An electron and a repulsive charge in a hard sphere with a cubic field

In atomic units and without spin, H = ½p² + 1/r + 0.2(x⁴ + y⁴ + z⁴ − 3x²y² − 3y²z² − 3z²x²) in the continuum ball r < 2, with ψ = 0 at its wall. Enclose E, the lowest level with L_z ≡ 0 mod 4, even parity in y and odd parity in z. Levels are counted within that sector.

Bounds are rounded outwards (lower ones and floors down, upper ones up). Gaps come from the printed numbers.

Split off U = 0.2(x⁴ + y⁴ + z⁴ − 3x²y² − 3y²z² − 3z²x²), which is at least −32/15 in the ball. The rest separates, and local energies bound its first levels:
level | orbital (m) | at least | with U = −32/15
1 | 2p (0) | 3.430 | 1.296
2 | 4f (0) | 6.858 | 4.724
3 | 3p (0) | 8.619 | 6.485
4 | 6h (0) | 11.634 | 9.500

Try f = r(2 − r)Y(1, 0), where Y(ℓ, m) are normalized spherical harmonics with Condon–Shortley signs, taken real and going as cos mφ.
  (x⁴ + y⁴ + z⁴ − 3x²y² − 3y²z² − 3z²x²)Y(1, 0) = r⁴[(4√21/63)Y(3, 0) + (√1155/231)Y(5, 4) + (5√33/99)Y(5, 0)], and ⟨r⁴⟩ = 112/33.
With ⟨½p²⟩ = 21/8 and ⟨1/r⟩ = 7/8, E ≤ 2.625 + 0.875 ≤ 3.500, and the variance is 1.900. Temple's bound E ≥ ⟨H⟩ − variance/(ρ − ⟨H⟩) needs a floor ρ under level 2 but above ⟨H⟩, and 4.724 is one.

To raise it, replace U by sU − (32/15)(1 − s), so that every level rises with s. A floor ρ for one level then stays valid at larger s. There, each negative root of (H − ρ)v = μ(H − ρ)²v in a basis gives a floor ρ + 1/μ for one of the levels below (Lehmann). With 100 polynomials, and each s chosen beforehand from their Ritz values:
s | floor used | new floors, from level 1 | seconds, given the matrices
1 | 9.500 for level 4 | 3.410, 6.984, 8.611 | 0.005
With ρ = 6.984 as the floor for level 2, the single function f gives about 3.5000 − 1.900/3.484, so E ≥ 2.95. Two orthogonal functions, each normalized, do better:
function | row of H | row of H² | coefficient
r(2 − r)Y(1, 0) | 3.5000, 0.3873 | 14.150, 11.019 | 15
r(2 − r)(r − 5/4)Y(1, 0) | 0.3873, 9.3000 | 11.019, 119.054 | −2
That mixture has ⟨H⟩ ≈ 801.462/229 ≈ 3.4998, ⟨H²⟩ ≈ 2998.826/229 ≈ 13.095 and variance 0.846, so 3.25 ≤ E ≤ 3.50.

Lehmann's lower bound is Temple's for the best mixture. Here it and Ritz's upper bound use polynomials in r, x, y and z that vanish at the wall, and Δ ≈ 3.57 is the distance to level 2.
degree | functions | Lehmann from 4.724 | Lehmann from 6.984 | Ritz | gap/Δ | seconds, given the matrices
2 | 1 | 1.9 | 2.95 | 3.51 | 0.16 | 0.004
3 | 2 | 2.80 | 3.26 | 3.48 | 0.062 | 0.003
4 | 4 | 3.342 | 3.394 | 3.419 | 0.0070 | 0.004
5 | 6 | 3.359 | 3.396 | 3.419 | 0.0064 | 0.004
6 | 10 | 3.385 | 3.4032 | 3.4116 | 0.0024 | 0.004
8 | 20 | 3.40972 | 3.41007 | 3.41018 | 3.1e-5 | 0.004
10 | 35 | 3.410105 | 3.410143 | 3.410165 | 6.2e-6 | 0.005
12 | 56 | 3.41016247 | 3.41016274 | 3.41016289 | 4.2e-8 | 0.006

The best function has ⟨x⁴ + y⁴ + z⁴ − 3x²y² − 3y²z² − 3z²x²⟩ ≈ −0.198 (f has 0), and its largest weights are 0.9958 on Y(1, 0), 0.0033 on Y(3, 0), 6.4e-4 on Y(5, 0), 2.3e-4 on Y(5, 4) and 2.4e-6 on Y(7, 0) (uncertified).

Scaling the applied field:
factor | steps in s | level 2's floor before | after | lower | upper
0.1 | 0 | 6.644 | 6.644 | 3.43019 | 3.43020
0.3 | 1 | 6.218 | 6.903 | 3.42852 | 3.42853
0.7 | 1 | 5.364 | 6.953 | 3.42035 | 3.42036
1 | 1 | 4.724 | 6.984 | 3.41016 | 3.41017
1.3 | 1 | 4.084 | 7.008 | 3.39661 | 3.39662